A particle in a polyiamond of 32 triangles

·· ·· ·· ·· ·· ·· ▲A ·· ▲B ▼C
·· ▲D ▼E ▲F ▼G ▲H ▼I ▲J ▼K ··
▲L ▼M ▲N ▼O ▲P ▼Q ▲R ▼S ·· ··
·· ·· ▼T ▲U ▼V ▲W ▼X ▲Y ▼Z ··
▲a ▼b ▲c ▼d ▲e ▼f ·· ·· ·· ··

These equilateral triangles of side 1 are joined along their common edges. Bound the lowest eigenvalue λ₁ of the continuum −∇² with hard walls. Which corners limit the accuracy?

Bounds are rounded outwards (lower ones down, upper ones up), and the tabulated levels μ are rounded down. Gaps come from the printed bounds.

The area is 8√3, so Faber–Krahn gives λ₁ ≥ 1.311. Along the three lattice directions, chord lengths ℓ are at most (5, 4, 4) in P, U, V and W; (5, 4, 3) in H, Q, R, X, d, e and f; (4, 4, 3) in F, N, O and T. Each chord costs at least π²/ℓ², |∇ψ|² is 2/3 of the three squared derivatives' sum, and no triangle, listed or not, has a smaller Σ1/ℓ² than the first, so λ₁ ≥ (2π²/3)(1/25 + 1/16 + 1/16) ≥ 1.085.

Crouzeix–Raviart functions are linear on each triangle and match only at edge midpoints. Their lowest level μ obeys μu = 16u − 4s, where s sums u over the other edges of an edge's two triangles. By Collatz–Wielandt, the largest s/u for any positive u on the 37 inner edges bounds μ from below:

edge | u | s | s/u ≤
AI | 20 | 42 + 29 = 71 | 3.550
BC | 2 | 6 | 3.000
BK | 6 | 2 + 17 = 19 | 3.167
DE | 13 | 17 + 28 = 45 | 3.462
DM | 17 | 13 + 14 + 33 = 60 | 3.530
EF | 28 | 13 + 33 + 52 = 98 | 3.500
FG | 33 | 28 + 52 + 38 = 118 | 3.576
FO | 52 | 28 + 33 + 53 + 71 = 185 | 3.558
GH | 38 | 33 + 42 + 61 = 136 | 3.579
HI | 42 | 20 + 38 + 61 + 29 = 148 | 3.524
HQ | 61 | 38 + 42 + 75 + 63 = 218 | 3.574
IJ | 29 | 20 + 42 + 17 + 24 = 103 | 3.552
JK | 17 | 6 + 29 + 24 = 59 | 3.471
JS | 24 | 29 + 17 + 39 = 85 | 3.542
LM | 14 | 17 + 33 = 50 | 3.572
MN | 33 | 17 + 14 + 53 + 34 = 118 | 3.576
NO | 53 | 52 + 33 + 34 + 71 = 190 | 3.585
NT | 34 | 33 + 53 + 36 = 122 | 3.589
OP | 71 | 52 + 53 + 75 + 74 = 254 | 3.578
PQ | 75 | 61 + 71 + 74 + 63 = 269 | 3.587
PV | 74 | 71 + 75 + 58 + 61 = 265 | 3.582
QR | 63 | 61 + 75 + 39 + 51 = 226 | 3.588
RS | 39 | 24 + 63 + 51 = 138 | 3.539
RX | 51 | 63 + 39 + 50 + 31 = 183 | 3.589
TU | 36 | 34 + 58 + 37 = 129 | 3.584
UV | 58 | 74 + 36 + 37 + 61 = 208 | 3.587
Ud | 37 | 36 + 58 + 18 + 20 = 132 | 3.568
VW | 61 | 74 + 58 + 50 + 36 = 218 | 3.574
WX | 50 | 51 + 61 + 36 + 31 = 179 | 3.580
Wf | 36 | 61 + 50 + 16 = 127 | 3.528
XY | 31 | 51 + 50 + 9 = 110 | 3.549
YZ | 9 | 31 | 3.445
ab | 2 | 6 | 3.000
bc | 6 | 2 + 18 = 20 | 3.334
cd | 18 | 37 + 6 + 20 = 63 | 3.500
de | 20 | 37 + 18 + 16 = 71 | 3.550
ef | 16 | 36 + 20 = 56 | 3.500

So μ ≥ 16 − 4×61/17 = 28/17, from NT and RX. Liu's bound 1/λ₁ ≤ 1/μ + (0.1893h)² allows for what such functions miss on triangles of side h. With h = 1 it gives λ₁ ≥ 1.555. From above, take a continuous piecewise linear ψ with these values on the lattice with h = 1/2, where dots lie on the wall:

                             ·       ·   ·   ·
                           ·   ·   ·   0   ·
         ·   ·   ·   ·   ·   2   ·   0   ·
       ·   4   6   8   8   7   5   2   ·
     ·   4   9  13  14  13   9   4   ·
   ·   2   7  13  17  17  13   7   ·
 ·   ·   ·   8  14  17  15   9   ·   ·   ·
           ·   8  13  13   9   4   1   ·
     ·   ·   ·   7   9   7   ·   ·   ·
   ·   0   0   2   4   4   ·
 ·   ·   ·   ·   ·   ·   ·

With Σψ² = 3578 and Σψψ′ = 9413 over neighbouring pairs, λ₁ ≤ 32(10734 − 9413)/(10734 + 9413) ≤ 2.099. On finer meshes, the same two methods give:

h | edges | μ | lower | upper | gap/upper | time
1/2 | 170 | 1.8626 | 1.832 | 2.088 | 12% | 9 ms
1/4 | 724 | 1.9187 | 1.910 | 1.998 | 4.4% | 20 ms
1/8 | 2984 | 1.9397 | 1.937 | 1.969 | 1.6% | 50 ms
1/16 | 12112 | 1.9477 | 1.947 | 1.959 | 0.61% | 0.5 s (also bounding λ₂ to λ₅)

The finest mesh also proves λ₂ ≥ ρ = 4.46. For a normalized trial state u of energy Λ < ρ and a field σ with div σ = −Λu, let η² = ∫|σ − ∇u|². Lehmann–Goerisch gives 1/λ₁ ≤ 1/Λ + ρη²/(Λ²(ρ − Λ)).

degree | triangles | η² | lower | upper Λ | gap/upper | time
2 | 128 | 0.0205 | 1.931 | 1.968 | 1.9% | 10 ms
4 | 128 | 0.0049 | 1.9473 | 1.95602 | 0.45% | 20 ms
2 | 256, graded | 0.00305 | 1.9502 | 1.9557 | 0.28% | 10 ms
4 | 384, graded | 2.4×10⁻⁵ | 1.952944 | 1.952987 | 0.0022% | 40 ms

At a corner of angle θ, ψ grows as r to the power 180°/θ. With degree 4 and no grading, the small triangles that touch singular corners hold these shares of η²:

corner shared by | angle | exponent | share
RSXYZ | 300° | 3/5 | 41.1%
TUbcd | 300° | 3/5 | 26.5%
ABIJK | 300° | 3/5 | 9.5%
WXYf | 240° | 3/4 | 9.4%
AGHI | 240° | 3/4 | 7.1%
LMNT | 240° | 3/4 | 6.0%
the other five together | – | – | 0.1%

The rest of the mesh holds 0.3%.